Local energies of the spin-½ Ising–Heisenberg bond-alternating chain with a staggered field along x

Each cell n ∈ ℤ has spins aₙ and bₙ of length ½ (ħ = 1), and

H = Σₙ [aₙ·bₙ + 1.5 bᶻₙaᶻₙ₊₁ + 0.1 aˣₙ − 0.1 bˣₙ].

Bound the ground-state energy per cell, e, by Barta's inequality with Jastrow functions.

Bounds are rounded outwards (lower ones down, upper ones and ⟨H⟩ up), but a fraction's decimal after ≈ is rounded to the nearest. Gaps come from the printed bounds.

Turning every aₙ by π about z leaves no positive off-diagonal element. The ground state is then nonnegative, so for any ψ > 0, e is an average of the local energy Hψ/ψ per cell over configurations, and at least its minimum. A pattern lists the sites in the order a₁, b₁, a₂, … and repeats.

For ψ = 1 the local energy is 0.525 on ↑↑, −1.225 on ↑↓, −0.35 on ↑↑↑↓, −0.225 on ↑↑↓↓, −77/120 on ↑↑↑↓↑↓ and −0.725 on ↑↓↑↓↓↑, and a search of all patterns finds nothing lower than −1.225.

For ψ = Πₙ u^(2 aᶻₙbᶻₙ) v^(2 bᶻₙaᶻₙ₊₁), lowering aᶻₙ and raising bᶻₙ multiplies ψ by v^(−2bᶻₙ₋₁ + 2aᶻₙ₊₁); lowering aᶻₙ, by u^(−2bᶻₙ) v^(−2bᶻₙ₋₁); lowering bᶻₙ, by u^(−2aᶻₙ) v^(−2aᶻₙ₊₁) (with the values before the move).

pattern | local energy | at u = 1/7, v = 5/7
↑↑ | 0.625 − 0.1u⁻¹v⁻¹ | −0.3550
↑↓ | −0.625 − 0.5v² − 0.1uv | −0.8903
↑↑↑↓ | −0.25 − 0.025(u⁻¹v⁻¹ + u⁻¹v + uv⁻¹ + uv) | −0.6276
↑↑↓↓ | −0.125 − 0.1u⁻¹v | −0.6250
↑↓↓↑ | 0.125 − 0.5v⁻² − 0.1uv⁻¹ | −0.8750
↑↓↑↓↓↑ | −11/24 − (1/6)v⁻² − (1/15)uv⁻¹ − (1/30)uv | −0.8017

Each piece of the local energy depends on at most four consecutive spins, so a configuration is a path through overlapping words, and the lowest is a cycle. The table shows a few, including the lowest from a search of them all, the pattern ↑↓, so e ≥ −349/392 ≈ −0.8903.

A matrix-product state of bond dimension 32 gives e ≤ −0.8321. Each row below optimizes one factor for every product of z components of its type and of even degree. Distances count places in the order above. The factors printed above were simplified, so a row of the same type can do better. A gap is the distance to −0.8321 as a fraction of |e| ≈ 0.8321.

products | factors | e ≥ | gap | some lowest patterns | ⟨H⟩ in ψ | time
pairs, distance ≤ 1 | 2 | −0.883 | 6.1% | ↑↑, ↑↓, ↓↑ | −0.8286 | 0.01 s
pairs, distance ≤ 2 | 4 | −0.883 | 6.1% | ↑↑, ↑↓, ↓↑ | −0.8286 | 0.01 s
pairs, distance ≤ 3 | 6 | −0.851 | 2.3% | ↑↓, ↓↑, ↑↑↓↓ | −0.83135 | 0.01 s
pairs, distance ≤ 4 | 8 | −0.851 | 2.3% | ↑↓, ↓↑, ↑↑↑↓↓↑ | −0.83127 | 0.04 s
pairs, distance ≤ 5 | 10 | −0.844 | 1.4% | ↑↓, ↓↑, ↑↑↓↓↑↓ | −0.83177 | 0.1 s
pairs, distance ≤ 6 | 12 | −0.844 | 1.4% | ↑↑, ↑↓, ↓↑ | not computed | 0.4 s
degree ≤ 4, distance ≤ 3 | 8 | −0.851 | 2.3% | ↑↓, ↓↑, ↑↑↓↓ | −0.83149 | 0.05 s
degree ≤ 4, distance ≤ 4 | 16 | −0.851 | 2.3% | ↑↓, ↓↑, ↑↑↓↑↓↓ | −0.83136 | 0.07 s

So local energies and that state give −0.844 ≤ e ≤ −0.8321. The lower bound comes from the optimized factors of the row “pairs, distance ≤ 6”, by a separate certificate that is not printed. For comparison, locally translation-invariant density matrices on seven spins give e ≥ −0.8404 (0.3 s), a gap of 0.0083, which is 1.4 times narrower than the 0.0119 of local energies. Altogether, with those density matrices, −0.8404 ≤ e ≤ −0.8321.